An infinite zigzag chain of S, with a cell of 6.6 bohr and model ions

The chain runs along x with period a = 6.6 bohr, and each cell holds S at (0, 1.05, 0), (1/2, −1.05, 0), given as (x/a, y, z) with y and z in bohr. The atoms are clamped model ions, with Z = 6, r_c = 0.8 for S. They repel as point charges, and attract an electron by −Z[erf(2r/r_c + 2) + erf(2r/r_c − 2)]/2r. Electrons, N = 12 per cell, move in all of three-dimensional space with kinetic energy p²/2 and repulsion 1/r (atomic units). Bound the ground-state energy per cell, e, in the limit of long periodic supercells.

Bounds are rounded outwards (lower ones down, upper ones up). Gaps and percentages come from the printed numbers.

From below. Replace the repulsion by erf(r/s)/r with s = 1.4, which is smaller and has a positive Fourier transform. Its energy then lies above its tangent at any reference charge (Onsager). Neutralize each ion by Gaussian clouds ∝ exp(−r²/w²), with the charges 6 (w = 1.7). The electrons become independent, and a cloud of charge q adds q erf(r/√(w² + s²))/r to its ion's potential, which makes it short-ranged:

r | 0.4 | 0.8 | 2 | 3 | 4
S | 1.9 | −0.81 | −0.60 | −0.11 | −0.015

The constants per cell are −N/(s√π) = −4.836 for the electrons' self-energy, −14.601 for the clouds', and 0.870 from the leftover repulsions Σqq′ erfc(d/√(w² + w′² + s²))/d between sites at distance d. They come from these pairs, at unrounded d:

pair | d | number per cell | energy
S–S | 3.912 | 2 | 0.861
S–S | 6.600 | 2 | 0.009
others | – | – | 2×10⁻⁶

Neumann walls can only lower the levels, so cut space at a centred tube of cross-section 12 × 10. Outside it the potential exceeds −0.0032, so nothing there lies below the Fermi level, −0.0475. Each screened ion's potential is negative from the walls on, so adding its mirror images lowers the potential inside and makes it periodic. Those bands are certified with 3112 cosine and plane waves, where a Schur complement for the others costs 0.0058, and on 16 k-points, where concavity in k costs 0.0053. With both allowances they sum to at least −4.223, and the occupied ones, with all but the farthest waves' part of that complement, are:

band | parity | near k = 0 | sampled range | electrons | energy
1 | even in z | −0.786 | −0.786 to −0.697 | 2 | −1.504
2 | even in z | −0.490 | −0.672 to −0.490 | 2 | −1.149
3 | even in z | −0.344 | −0.344 to −0.259 | 2 | −0.621
4 | even in z | −0.144 | −0.238 to −0.133 | 2 | −0.348
5 | odd in z | −0.233 | −0.233 to −0.150 | 2 | −0.402
6 | even in z | −0.129 | −0.129 to 0.065 | 1 | −0.098
7 | odd in z | −0.021 | −0.128 to −0.021 | 1 | −0.095
The energies total −4.217. Concavity, the farthest waves and rounding take off another 0.006.

From above. Take Bloch orbitals that vanish on the walls (2694 waves, periodic parts frozen around each of 6 k-points). Confining the electric field to the tube can only raise its energy (Thomson), which bounds the electrostatics by an Ewald sum over mirror images, whose cores only repel. The freezing damps exchange at separation r by no more than a factor 1 − (r/21)², and what lies beyond is negative and dropped.

trial state | kinetic | ions and Hartree ≤ | exchange ≤ | e ≤ | time
unpolarized | 6.814 | −22.071 | −3.791 | −19.04 | 5 s

The lower bound depends on the clouds as follows, each with its own s. The sums list the three constants in the order above, and gaps are relative to the trial state's exchange energy.

clouds | s | constants + bands | e ≥ | gap to −19.04, over 3.791 | time
points (w = 0) | 2.2 | −3.077 − 18.464 + 0.220 − 4.200 | −25.53 | 171% | 7 s
6 (w = 1.7) | 1.4 | −4.836 − 14.601 + 0.870 − 4.223 | −22.79 | 99% | 6 s

At fixed clouds, s trades two losses, measured here in the best trial state: the dropped repulsion erfc(r/s)/r, mirror images included, and the energy of the density's fluctuations about its mean.

s | dropped repulsion | fluctuations | constants + bands | e ≥
0.63 | 0.318 | 7.23 | −10.746 − 16.345 + 0.481 − 1.092 | −27.71
0.98 | 0.784 | 3.69 | −6.908 − 15.646 + 0.613 − 1.987 | −23.93
1.4 | 1.61 | 2.00 | −4.836 − 14.601 + 0.870 − 4.223 | −22.79
1.8 | 2.64 | 1.25 | −3.761 − 13.526 + 1.226 − 7.177 | −23.24
2.1 | 3.51 | 0.928 | −3.224 − 12.725 + 1.568 − 9.622 | −24.01

The walls can also be moved in. The spreads are the electrons' uncertified rms y and z.

tube | potential outside ≥ | e ≥ (Neumann) | spread | e ≤ (Dirichlet) | spread
8 × 6 | −0.22 | −23.42 | some at the floor | −18.36 | 1.51, 1.09
10 × 8 | −0.031 | −22.86 | 1.64, 1.29 | −18.95 | 1.59, 1.21
12 × 10 | −0.0032 | −22.79 | 1.62, 1.26 | −19.04 | 1.63, 1.27

So −22.79 ≤ e ≤ −19.04, a gap of 0.313 per electron. Per cell it is 99% of the trial exchange energy and 20% of the upper bound's size. Narrowing the tube to 8 × 6 costs 0.63 below and 0.68 above, and there the proved floor outside, which is not sharp, limits the Fermi level. At s = 1.4 the two losses make up 42.9% and 53.3% of the gap, and the band sum's allowances 0.3%, which leaves 3.5% for the rest.